Moment hierarchy for the mixed-spin (5/2, 1/2) Heisenberg model on a modulated square lattice, J = (1, 0.5, 0.2, 0.5)

Spins 5/2 (A sites) and 1/2 (B and C sites) sit on an infinite square lattice with a periodic pattern of couplings. Its 2D cell has four sites (A, B1, B2, C), and C(1,0) is C shifted by (1,0) cells. Each cell's eight bonds form four symmetry classes:
class 1, J₁ = 1: A–B1, A–B2 (making three-site paths)
class 2, J₂ = 0.5: B1–C(1,0), B2–C(0,1) (making three-site paths)
class 3, J₃ = 0.2: A–B1(0,1), A–B2(1,0) (making three-site paths)
class 4, J₄ = 0.5: B1–C, B2–C (making three-site paths)
H = Σ J Sᵢ·Sⱼ counts each bond once, with ħ = 1. Bound the ground-state energy per site, e.

Bounds and proved ranges are rounded outwards (lower ends down, upper ends up). Gaps and percentages come from the printed numbers.

Let c₁, c₂, c₃, c₄ be the means of ⟨S·S⟩ over each class. Then e = 0.5 c₁ + 0.25 c₂ + 0.1 c₃ + 0.25 c₄. Squares give a first bound. Their four-spin terms cancel by S×S = iS, and an unbonded pair is given its extreme S·S.
Let S be B1's spin, and L₁ the spin of A, L₂ the spin of C(1,0), L₃ the spin of A(0,−1) and L₄ the spin of C. For U = −4.26 S − 0.5 L₁ − 0.23 L₂ − 0.09 L₃ − 0.23 L₄ + iS×(L₁ + 0.47 L₂ + 0.18 L₃ + 0.47 L₄) and V = 2.13 + S·(L₁ + 0.47 L₂ + 0.18 L₃ + 0.47 L₄),
  0 ≤ U†·U + V² = 18.1476 + 15.04 S·L₁ + 7.5291 S·L₂ + 3.0024 S·L₃ + 7.5291 S·L₄ + L₁² + 0.935 L₁·L₂ + 0.36 L₁·L₃ + 0.935 L₁·L₄ + 0.218575 L₂² + 0.1683 L₂·L₃ + 0.43715 L₂·L₄ + 0.0324 L₃² + 0.1683 L₃·L₄ + 0.218575 L₄².
On average S·L₁ = c₁, S·L₂ = c₂, S·L₃ = c₃, S·L₄ = c₄, L₁² = 8.75, L₁·L₂ ≤ 1.25, L₁·L₃ ≤ 6.25, L₁·L₄ ≤ 1.25, L₂² = 0.75, L₂·L₃ ≤ 1.25, L₂·L₄ ≤ 0.25, L₃² = 8.75, L₃·L₄ ≤ 1.25 and L₄² = 0.75, so 15.04 c₁ + 7.5291 c₂ + 3.0024 c₃ + 7.5291 c₄ ≥ −32.6265.
Multiplying by 0.0332 gives e ≥ −1.0832 + R, with the remainder R = 0.00068 c₁ + 0.00004 c₂ + 0.00033 c₃ + 0.00004 c₄ (rounded away from zero). Since c₁ ≥ −7/4, c₂ ≥ −3/4, c₃ ≥ −7/4 and c₄ ≥ −3/4, R ≥ −0.00183. So e ≥ −1.0851.

Any state bounds e from above. These repeat a unit along the given cell vectors, perhaps with commuting or disjoint gates on top, so that interval arithmetic can evaluate them on the infinite lattice.
optimized unit | repeated by | e ≤
four unentangled spins | (1,0) (0,1) | −0.875 + 10⁻⁶
four spins with 8 commuting gates exp(−iθSᶻSᶻ), one a bond, in local axes | (1,0) (0,1) | −1.0447
one 8-site cluster | (1,0) (0,2) | −1.0566
one 8-site cluster joined by one 4-site and one 3-site gate | (1,1) (1,−1) | −1.0636

The matrix ⟨P†Q⟩ over any list of operators is positive semidefinite in every state. A ground state averaged over symmetries keeps its energy, so entries can be equated under translations and 2 point operations, and many vanish or coincide by spin symmetries and time reversal. Optimizing over the remaining entries, or moments, is a semidefinite program, whose dual certificate is verified in interval arithmetic. Lists are centred on A, B1 and C, with 1 included, and reach is the sum of an operator's sites' distances from the centre, in bonds. For example, with A, B1, B1(0,1) as sites 0 to 2, the matrix's real part, summed over components, includes
P \ Q | S₀ | S₁ | S₂ | iS₀×S₁ | iS₀×S₂
S₀ | 35/4 | c₁ | c₃ | −c₁ | −c₃
S₁ | c₁ | 3/4 | ⟨S₁·S₂⟩ | c₁ | 0
S₂ | c₃ | ⟨S₁·S₂⟩ | 3/4 | 0 | c₃
iS₀×S₁ | −c₁ | c₁ | 0 | 35/8 − (1/2)c₁ | (35/4)⟨S₁·S₂⟩ − Re⟨(S₀·S₁)(S₀·S₂)⟩
iS₀×S₂ | −c₃ | 0 | c₃ | (35/4)⟨S₁·S₂⟩ − Re⟨(S₀·S₁)(S₀·S₂)⟩ | 35/8 − (1/2)c₃

rung | operators added (how many at each centre) | moments | e ≥ | relative gap to −1.0636 | uncertified c₁, c₂, c₃, c₄ | seconds
1 | Sᵢ to reach 1 (5+5+5) | 14 | −1.9121 | 80% | −2.56, −0.75, −2.56, −0.75 | <0.1
2 | Sᵢ to reach 3 (25+25+25) | 90 | −1.9121 | 80% | −2.56, −0.75, −2.56, −0.75 | <0.1
3 | Sᵢ·Sⱼ on bonds to reach 3 (16+16+16) | 176 | −1.2084 | 14% | −1.70, −0.44, −1.40, −0.44 | <0.1
4 | Sᵢ×Sⱼ on bonds to reach 3 (16+16+16) | 335 | −1.1041 | 3.8% | −1.70, −0.28, −1.16, −0.28 | 0.2
5 | rank-2 SᵢSⱼ on bonds to reach 3 (16+16+16) | 335 | −1.1041 | 3.8% | −1.70, −0.28, −1.16, −0.28 | 0.2
6 | products of spins two steps apart to reach 2 (42+42+42) | 931 | −1.0709 | 0.69% | −1.67, −0.26, −1.06, −0.26 | 1
7 | three-spin products to reach 2 (24+24+24) | 1055 | −1.0705 | 0.65% | −1.67, −0.26, −1.06, −0.26 | 1
8 | Sᵢ to reach 4 (41+41+41); Sᵢ·Sⱼ on bonds to reach 5 (36+36+36); Sᵢ×Sⱼ on bonds to reach 5 (36+36+36); rank-2 SᵢSⱼ on bonds to reach 5 (36+36+36); three-spin products to reach 4 (88+88+88) | 4455 | −1.0691 | 0.52% | −1.67, −0.25, −1.05, −0.26 | 35
Rank 2 is the symmetric traceless part of the tensor product, and pairs two steps apart get all three products. Three-spin products live on connected triples, as Sᵢ(Sⱼ·Sₖ) and Sᵢ·(Sⱼ×Sₖ). The levels of a two-arm star require c₁ + c₃ ≥ −3, but rungs 1, 2 and 3 have −5.12, −5.12 and −3.10. Rung 4 has −2.86.

Starting from rung 7's −1.0705, each group of operators is either dropped or extended by one shell, and the extensions' gains were used to choose rung 8:
operators | e ≥ if dropped | next reach (how many) | moments | e ≥ if extended
Sᵢ | −1.0754 | 4 (41+41+41) | 1697 | −1.0703
Sᵢ·Sⱼ on bonds | −1.0707 | 5 (36+36+36) | 1425 | −1.0704
Sᵢ×Sⱼ on bonds | −1.0740 | 5 (36+36+36) | 1795 | −1.0699
rank-2 SᵢSⱼ on bonds | −1.0705 | 5 (36+36+36) | 2165 | −1.0705
products of spins two steps apart | −1.0739 | 4 (138+138+138) | 3028 | −1.0700
three-spin products | −1.0709 | 3 (72+72+72) | 1727 | −1.0697
Dropping Sᵢ costs most, 0.0049 or 71% of that rung's gap. Of the extensions that were run, that of three-spin products gains most, 0.0008 or 12% of that rung's gap. Adding Sᵢ·Sⱼ on bonds gained 0.7037 at first, but only 0.0002 of that is lost by dropping them now.

Rung 8 raises the −1.0851 worked out above to −1.0691, with a separate certificate that isn't printed. So −1.0691 ≤ e ≤ −1.0636, which is 0.1886 to 0.1941 below the unentangled state's −0.875. Quantum Monte Carlo on 1024 sites at temperature 1/20 gives an uncertified −1.0665 ± 0.0002, 47% of the way from the lower bound to the upper. Minimizing and maximizing a mean under rung 7 and e ≤ −1.0636 bounds it too.
symmetry-averaged mean | rung 8, uncertified | best trial state | proved range
c₁ | −1.671 | −1.676 | −1.716 to −1.607
c₂ | −0.253 | −0.249 | −0.310 to −0.196
c₃ | −1.049 | −0.985 | not run
c₄ | −0.262 | −0.261 | −0.320 to −0.200
S·S on A–C (2 steps) | 1.210 | not run | 1.071 to 1.248
S·S on A–C(1,0) (2 steps) | 1.180 | not run | 1.067 to 1.229
S·S on A–B1(1,0) (3 steps) | −0.946 | not run | −1.147 to −0.737
S·S on A–B1(−1,0) (3 steps) | −0.950 | not run | not run
S·S on A–A(1,1) (4 steps) | 5.447 | not run | not run

At other values of J₄, rung 7 and a state with commuting gates, its repeating unit and angles chosen afresh for each row, give these bounds, beside the rung's uncertified means:
J₄ | e ≥ | e ≤ | relative gap | c₁ | c₂ | c₃ | c₄ | S·S on A–C
−0.1 | −1.0046 | −0.9759 | 2.9% | −1.69 | −0.26 | −1.01 | −0.17 | 1.10
0.1 | −1.0235 | −0.9965 | 2.7% | −1.69 | −0.26 | −1.03 | −0.21 | 1.15
0.3 | −1.0456 | −1.0195 | 2.6% | −1.68 | −0.26 | −1.05 | −0.24 | 1.19
0.7 | −1.0980 | −1.0720 | 2.4% | −1.66 | −0.25 | −1.06 | −0.29 | 1.23
0.9 | −1.1278 | −1.1011 | 2.4% | −1.64 | −0.24 | −1.06 | −0.31 | 1.24
1.3 | −1.1934 | −1.1641 | 2.5% | −1.61 | −0.23 | −1.06 | −0.35 | 1.24